Quantum bond vibrations in a C₁₆H₁₂ skeleton with two five-membered rings and one six-membered ring

In a Su–Schrieffer–Heeger model without Coulomb terms, 16 π electrons in all, each of spin ½, move on 16 carbon atoms, bonded along 1–2–3–4–5–6–7–8–3, 4–16–15–14–5, 7–9–10–11–12–13–9. The one-electron matrix h has −t on each of the 18 bonds, and each t is the coordinate of its own untruncated oscillator, with the potential (t − 1)²/κ and the quantum ω. In units of an unstrained bond's hopping, κ = 0.4 and ω = 0.05. Enclose the ground energy E, counted from the free oscillators' zero-point energy.

Bounds are rounded outwards (lower ones down, upper ones up), and both terms of a bond's energy are rounded so as to lower it. The tables' gaps come from the printed numbers.

At t = 1, det(x + h) = (x² + x − 1)(x¹⁴ − x¹³ − 16x¹² + 15x¹¹ + 97x¹⁰ − 86x⁹ − 280x⁸ + 240x⁷ + 392x⁶ − 338x⁵ − 232x⁴ + 220x³ + 29x² − 47x + 7). The occupied Hückel levels are −2.445, −2.130, −1.683, −1.474, −0.895, −0.794, −0.618, −0.496, which before rounding give −21.072. A Lewis structure that doubles 1–2, 3–8, 4–16, 5–6, 7–9, 10–11, 12–13, 14–15, at t = 1.4, gives E ≤ −8·2.4 = −19.2.

At any geometry the electrons' energy is at least −tr|X|, with X = h − μ, and tr|X| ≤ tr(A + XA⁻¹X)/2 for every matrix A > 0. That is quadratic in the t's, so H lies above a set of softened harmonic oscillators. For μ = 0 and a diagonal A, each atom adds −A/2. A bond gains −ct², with c the mean of 1/A on its two atoms, and its ground energy is −c/(1 − κc) + (ω/2)(√(1 − κc) − 1).
A = 1.9, as in McClelland's bound, gives E ≥ −16·0.95 − 18(0.6667 + 0.0028) = −27.251. Better, take A = 1.4 on the one atom with one bond, 1.8 on the ten atoms with two bonds and 2.2 on the five atoms with three bonds:
one bond of type 1–2: c = 40/63, 1 − κc = 47/63, energy −0.8511 − 0.0035
five bonds of type 2–2: c = 5/9, 1 − κc = 7/9, energy −0.7143 − 0.003
nine bonds of type 2–3: c = 50/99, 1 − κc = 79/99, energy −0.633 − 0.0027
three bonds of type 3–3: c = 5/11, 1 − κc = 9/11, energy −0.5556 − 0.0024
So E ≥ −(1·1.4 + 10·1.8 + 5·2.2)/2 − 1·0.8546 − 5·0.7173 − 9·0.6357 − 3·0.558 = −27.0364.

From above, relaxing the bonds to t = 1 + κp, with p the bond order, moves the levels to −2.98, −2.62, −2.09, −1.82, −1.13, −1.04, −0.83, −0.62, at an elastic cost of 2.612. From the unrounded levels, that determinant gives E ≤ −23.658, and mixing in states with one phonon and one electron–hole pair gives E ≤ −23.682 (40 ms). The unrounded levels' HOMO–LUMO gap goes from 0.293 to 0.421. The tables give upper minus lower bound relative to the upper bound's gain over Hückel, here 2.610. The choice A = |X|, with μ at the Fermi level, makes the inequality exact at one geometry. At the relaxed one its diagonal is 1.25, 1.70, 1.91, 1.86, 1.92, 1.55, 1.94, 1.54, 1.82, 1.53, 1.56, 1.56, 1.53, 1.49, 1.63, 1.48. The first two rows are worked above, and each later bound is a separate certificate with a full matrix A.
A | E ≥ | gap
a number | −27.251 | 137%
by number of bonds | −27.0364 | 129%
|X| with every t ≈ 1.23 | −24.493 | 31%
|X| at the relaxed geometry | −23.798 | 4.4%
optimized (50 ms) | −23.789 | 4.1%

At the relaxed geometry the comparison potential touches the true one and is convex, so for classical nuclei that geometry is the global minimum (to 10⁻⁶ in energy). The optimized A leaves frequencies of 0.49 to 0.89 times ω. Against the determinant it loses 0.131, 4.9% of that in the potential's minimum and 95.1% in zero-point energy, while the phonon admixture gains 0.024. Uncertified:
bonds | Hückel p | relaxed t | mean t in the lower bound
1–2 | 0.86 | 1.36 | 1.36
2–3 | 0.46 | 1.17 | 1.17
3–4 | 0.50 | 1.19 | 1.20
3–8 | 0.59 | 1.26 | 1.25
4–5 | 0.49 | 1.19 | 1.19
4–16 | 0.57 | 1.25 | 1.24
5–6 | 0.69 | 1.30 | 1.29
5–14 | 0.41 | 1.14 | 1.15
6–7 | 0.46 | 1.17 | 1.18
7–8 | 0.63 | 1.24 | 1.24
7–9 | 0.48 | 1.21 | 1.20
9–10, 9–13 | 0.53 | 1.20 | 1.20
10–11, 12–13 | 0.72 | 1.30 | 1.29
11–12 | 0.56 | 1.21 | 1.21
14–15 | 0.73 | 1.32 | 1.30
15–16 | 0.58 | 1.21 | 1.22

one change | range of relaxed t | E ≥, relaxed A | E ≥, optimized A | E ≤ | gap
ω = 0.03 | as above | −23.742 | −23.738 | −23.672 | 2.5%
ω = 0.3 | as above | −24.492 | −24.324 | −23.777 | 20%
ω = 0.5 | as above | −25.048 | −24.689 | −23.836 | 31%
ω = 1 | as above | −26.436 | −25.486 | −23.949 | 53%
κ = 0.1 | 1.04 to 1.09 | −21.752 | −21.751 | −21.721 | 4.6%
κ = 0.2 | 1.08 to 1.18 | −22.432 | −22.430 | −22.372 | 4.5%
κ = 0.3 | 1.11 to 1.27 | −23.114 | −23.109 | −23.026 | 4.2%
κ = 1.2 | 1.38 to 2.13 | unstable | −29.371 | −29.077 | 3.7%
κ = 1.5 | 1.44 to 2.43 | unstable | −31.544 | −31.178 | 3.6%